Random isotopes in a harmonic kagome lattice: the zero-point energy

Atoms of mass 1 on the infinite kagome lattice (corner-sharing triangles) have one displacement x each. A site has 4 neighbours. A bond costs ½K(x_i − x_j)², with K = 1. Independently, with probability 1/4, each atom has its mass multiplied by 2.
Bound the quantum ground-state energy per atom, e, with ħ = 1.

Bounds and ranges, including those in percent, are rounded outwards (lower ends down, upper ends up). Gaps and other percentages come from the printed bounds.

Let ξ = 1 or 1/2 be the factor on an atom's inverse mass, so that ξ_k = ⟨ξᵏ⟩ = 7/8, 13/16, 25/32, 49/64, 97/128. With D the force-constant matrix in mass-weighted coordinates, e = ½ tr √D per atom. This is 0.953462 to 0.953485 if every ξ = 1, and 0.674199 to 0.674216 if every ξ = 1/2. It is jointly concave in the ξ's and, as a trace norm, jointly convex in their square roots. By Jensen's inequality, the uniform crystal with ξ = 7/8 gives e ≤ 0.89191, and that with ξ = 0.8589 ≤ ⟨√ξ⟩² gives e ≥ 0.88363. The latter is also the energy of two pure domains, up to rounding.

At most μ₀ = 1 mode per atom can have ω > 0. The moments μ_k = tr Dᵏ per atom are sums over closed walks on the atoms. Staying has the weight 4/m, and stepping along a bond −K/m. Using one atom j times brings a factor ξ_j:
μ₁ = 4ξ₁ = 7/2
μ₂ = 16ξ₂ + 4ξ₁² = 257/16
μ₃ = 64ξ₃ + 48ξ₁ξ₂ − 4ξ₁³ = 10425/128
μ₄ = 256ξ₄ + 256ξ₁ξ₃ + 132ξ₂² − 40ξ₁²ξ₂ = 55457/128
μ₅ = 1024ξ₅ + 1280ξ₁ξ₄ + 1360ξ₂ξ₃ − 80ξ₁²ξ₃ − 100ξ₁ξ₂² − 40ξ₁³ξ₂ = 2426259/1024

Now 2e sums ω over the modes, and μ_k sums ω²ᵏ. By Hölder's inequality, e ≤ ½√(μ₀μ₁) ≤ 0.9355 and e ≥ ½√(μ₁³/μ₂) ≥ 0.8168. Polynomials that are nonnegative for ω ≥ 0 and have no odd power beyond ω, summed over the modes, do better:
(ω − 1.5)²(ω − 2.5)²(ω² + 8ω + 19.75) = ω⁶ − 20.75ω⁴ + 238.1875ω² − 480ω + 277.734375 ≥ 0, so 960e ≤ 277.734375μ₀ + 238.1875μ₁ − 20.75μ₂ + μ₃, or e ≤ 0.8954.
ω(ω − 1.5)²(ω − 2.5)²(316ω³ + 2528ω² + 7201ω + 7680) = 316ω⁸ − 5597ω⁶ + 36387.25ω⁴ − 129135.9375ω² + 108000ω ≥ 0, so 216000e ≥ 129135.9375μ₁ − 36387.25μ₂ + 5597μ₃ − 316μ₄, or e ≥ 0.8631.

Such polynomials with n double roots need the moments up to μ_2n, and the best roots are Gauss nodes. The moments are exact, from an expansion in the fluctuations of ξ with the listed number of terms.
n | μ_2n/μ_(2n−1) | terms | e ≥ | e ≤ | gap/upper bound | seconds from n − 1 to n
2 | 5.32 | 86 | 0.8667 | 0.8918 | 2.8% | 0.003
3 | 5.57 | 463 | 0.8778 | 0.8868 | 1.0% | 0.005
4 | 5.69 | 2323 | 0.8809 | 0.8854 | 0.51% | 0.008
5 | 5.76 | 11363 | 0.88241 | 0.88482 | 0.27% | 0.03
6 | 5.81 | 54486 | 0.88311 | 0.88458 | 0.17% | 0.1
8 | 5.87 | 1178563 | 0.88371 | 0.88438 | 0.076% | 4
In all, 0.88371 ≤ e ≤ 0.88438.

The random mixture lies 0.004% to 0.084% above two pure domains, so zero-point motion strictly favours demixing. At other probabilities, with n = 7 or the domains for the lower bound:
probability | μ₁ | μ₂ | e ≥ | e ≤ | excess over domains
0.1 | 3.8 | 18.41 | 0.92553 (domains) | 0.92603 | at most 0.054%
0.5 | 3 | 12.25 | 0.81383 (domains) | 0.81484 | at most 0.13%
0.75 | 2.5 | 8.5625 | 0.74401 (domains) | 0.74486 | at most 0.12%
0.9 | 2.2 | 6.41 | 0.70212 (domains) | 0.70269 | at most 0.081%